A Jastrow factor for the transverse-field Ising model on a ring of seven sites

Each site has a spin ½ with Pauli matrices X, Y, Z, and a string is a product of these. Enclose the lowest eigenvalue E₀ of
  (a) H = −3Z₁Z₂ − 3Z₁Z₇ − 3Z₂Z₃ − 3Z₃Z₄ − 3Z₄Z₅ − 3Z₅Z₆ − 3Z₆Z₇ − 2X₁ − 2X₂ − 2X₃ − 2X₄ − 2X₅ − 2X₆ − 2X₇
  (b) H = −3Z₁Z₂ − 4Z₁Z₇ − 3Z₂Z₃ − 4Z₃Z₄ − 2Z₄Z₅ − 2Z₅Z₆ − 2Z₆Z₇ − 5X₁ − X₂ − 5X₃ − 5X₄ − X₅ − X₆ − 5X₇

Bounds are rounded outwards (lower ones down, upper ones up). Percentages come from the rounded numbers as printed.

(a) Call a bond broken if its ZZ term is positive, and let ψ be the product of a factor x for each broken bond. No off-diagonal element of H is positive, so the least value of Hψ/ψ is a lower bound (Barta). Flipping a spin multiplies ψ by x for each of its bonds that breaks, and by 1/x for each that heals. Divide the size of each ZZ coupling into shares for its first and second site. Then Hψ/ψ is a sum over sites of a field term, the coefficient of X times those factors, and a bond term, the shares of the broken bonds minus those of the others. Each site can be minimized separately. Take
bond | x | shares of its two sites
1–2 | 3/5 | 3/2, 3/2
1–7 | 3/5 | 3/2, 3/2
2–3 | 3/5 | 3/2, 3/2
3–4 | 3/5 | 3/2, 3/2
4–5 | 3/5 | 3/2, 3/2
5–6 | 3/5 | 3/2, 3/2
6–7 | 3/5 | 3/2, 3/2
Each line names a site's bonds, and gives its field term plus its bond term for every pattern, in binary order with 1 for broken (00, 01, 10, 11 for two bonds):
  sites 1 (1–2, 1–7), 2 (1–2, 2–3), 3 (2–3, 3–4), 4 (3–4, 4–5), 5 (4–5, 5–6), 6 (5–6, 6–7) and 7 (1–7, 6–7), x = (3/5, 3/5), shares (3/2, 3/2): −18/25 − 3, −2, −2, −50/9 + 3; least −93/25
So E₀ ≥ −93/25 − 93/25 − 93/25 − 93/25 − 93/25 − 93/25 − 93/25 = −26.04.

For an upper bound, take these blocks side by side (unnormalized, with Z = 1 on ↑):
  |↑↓⟩ + |↓↑⟩ + 6|↓↓⟩ on sites 1 and 2, with ⟨X₁⟩ = ⟨X₂⟩ = 6/19, ⟨Z₁⟩ = ⟨Z₂⟩ = −18/19, ⟨Z₁Z₂⟩ = 17/19
  |↑↓⟩ + |↓↑⟩ + 6|↓↓⟩ on sites 3 and 4, with ⟨X₃⟩ = ⟨X₄⟩ = 6/19, ⟨Z₃⟩ = ⟨Z₄⟩ = −18/19, ⟨Z₃Z₄⟩ = 17/19
  |↑↓⟩ + |↓↑⟩ + 6|↓↓⟩ on sites 5 and 6, with ⟨X₅⟩ = ⟨X₆⟩ = 6/19, ⟨Z₅⟩ = ⟨Z₆⟩ = −18/19, ⟨Z₅Z₆⟩ = 17/19
  |↑⟩ + 5|↓⟩ on site 7, with ⟨X₇⟩ = 5/13, ⟨Z₇⟩ = −12/13
A term's mean is the product of its parts' means in the blocks. This gives ⟨H⟩ = −3·(17/19) − 3·(−18/19)·(−12/13) − 3·(−18/19)·(−18/19) − 3·(17/19) − 3·(−18/19)·(−18/19) − 3·(17/19) − 3·(−18/19)·(−12/13) − 2·(6/19) − 2·(6/19) − 2·(6/19) − 2·(6/19) − 2·(6/19) − 2·(6/19) − 2·(5/13) ≤ −23.2433.

Hence −26.04 ≤ E₀ ≤ −23.2433, a gap of 12% of the trial energy's depth below the spectrum's mean (at 0). Numerically (uncertified) E₀ ≈ −23.4380, so the lower bound has 93% of the slack.

(b) Take
bond | x | shares of its two sites
1–2 | 3/4 | 5/2, 1/2
1–7 | 2/3 | 7/4, 9/4
2–3 | 3/4 | 1/4, 11/4
3–4 | 2/3 | 7/4, 9/4
4–5 | 3/4 | 7/4, 1/4
5–6 | 1/2 | 1, 1
6–7 | 3/4 | 1/4, 7/4
The site terms are
  site 1 (1–2, 1–7), x = (3/4, 2/3), shares (5/2, 7/4): −5/2 − 17/4, −45/8 − 3/4, −40/9 + 3/4, −10 + 17/4; least −27/4
  site 2 (1–2, 2–3), x = (3/4, 3/4), shares (1/2, 1/4): −9/16 − 3/4, −1 − 1/4, −1 + 1/4, −16/9 + 3/4; least −21/16
  site 3 (2–3, 3–4), x = (3/4, 2/3), shares (11/4, 7/4): −5/2 − 9/2, −45/8 − 1, −40/9 + 1, −10 + 9/2; least −7
  sites 4 (3–4, 4–5) and 7 (1–7, 6–7), x = (2/3, 3/4), shares (9/4, 7/4): −5/2 − 4, −40/9 − 1/2, −45/8 + 1/2, −10 + 4; least −13/2
  site 5 (4–5, 5–6), x = (3/4, 1/2), shares (1/4, 1): −3/8 − 5/4, −3/2 + 3/4, −2/3 − 3/4, −8/3 + 5/4; least −13/8
  site 6 (5–6, 6–7), x = (1/2, 3/4), shares (1, 1/4): −3/8 − 5/4, −2/3 − 3/4, −3/2 + 3/4, −8/3 + 5/4; least −13/8
So E₀ ≥ −27/4 − 21/16 − 7 − 13/2 − 13/8 − 13/8 − 13/2 = −501/16 = −31.3125.

For an upper bound, take these blocks side by side:
  7|↑↑⟩ + 3|↑↓⟩ + 3|↓↑⟩ + 2|↓↓⟩ on sites 1 and 7, with ⟨X₁⟩ = ⟨X₇⟩ = 54/71, ⟨Z₁⟩ = ⟨Z₇⟩ = 45/71, ⟨Z₁Z₇⟩ = 35/71
  6|↑⟩ + |↓⟩ on site 2, with ⟨X₂⟩ = 12/37, ⟨Z₂⟩ = 35/37
  7|↑↑⟩ + 3|↑↓⟩ + 3|↓↑⟩ + 2|↓↓⟩ on sites 3 and 4, with ⟨X₃⟩ = ⟨X₄⟩ = 54/71, ⟨Z₃⟩ = ⟨Z₄⟩ = 45/71, ⟨Z₃Z₄⟩ = 35/71
  6|↑↑⟩ + |↑↓⟩ + |↓↑⟩ on sites 5 and 6, with ⟨X₅⟩ = ⟨X₆⟩ = 6/19, ⟨Z₅⟩ = ⟨Z₆⟩ = 18/19, ⟨Z₅Z₆⟩ = 17/19
This gives ⟨H⟩ = −3·(45/71)·(35/37) − 4·(35/71) − 3·(35/37)·(45/71) − 4·(35/71) − 2·(45/71)·(18/19) − 2·(17/19) − 2·(18/19)·(45/71) − 5·(54/71) − 12/37 − 5·(54/71) − 5·(54/71) − 6/19 − 6/19 − 5·(54/71) ≤ −27.8993.

Hence −31.3125 ≤ E₀ ≤ −27.8993, a gap of 12% of the trial energy's depth below the spectrum's mean (at 0). Numerically E₀ ≈ −28.3022, so the lower bound has 88% of the slack.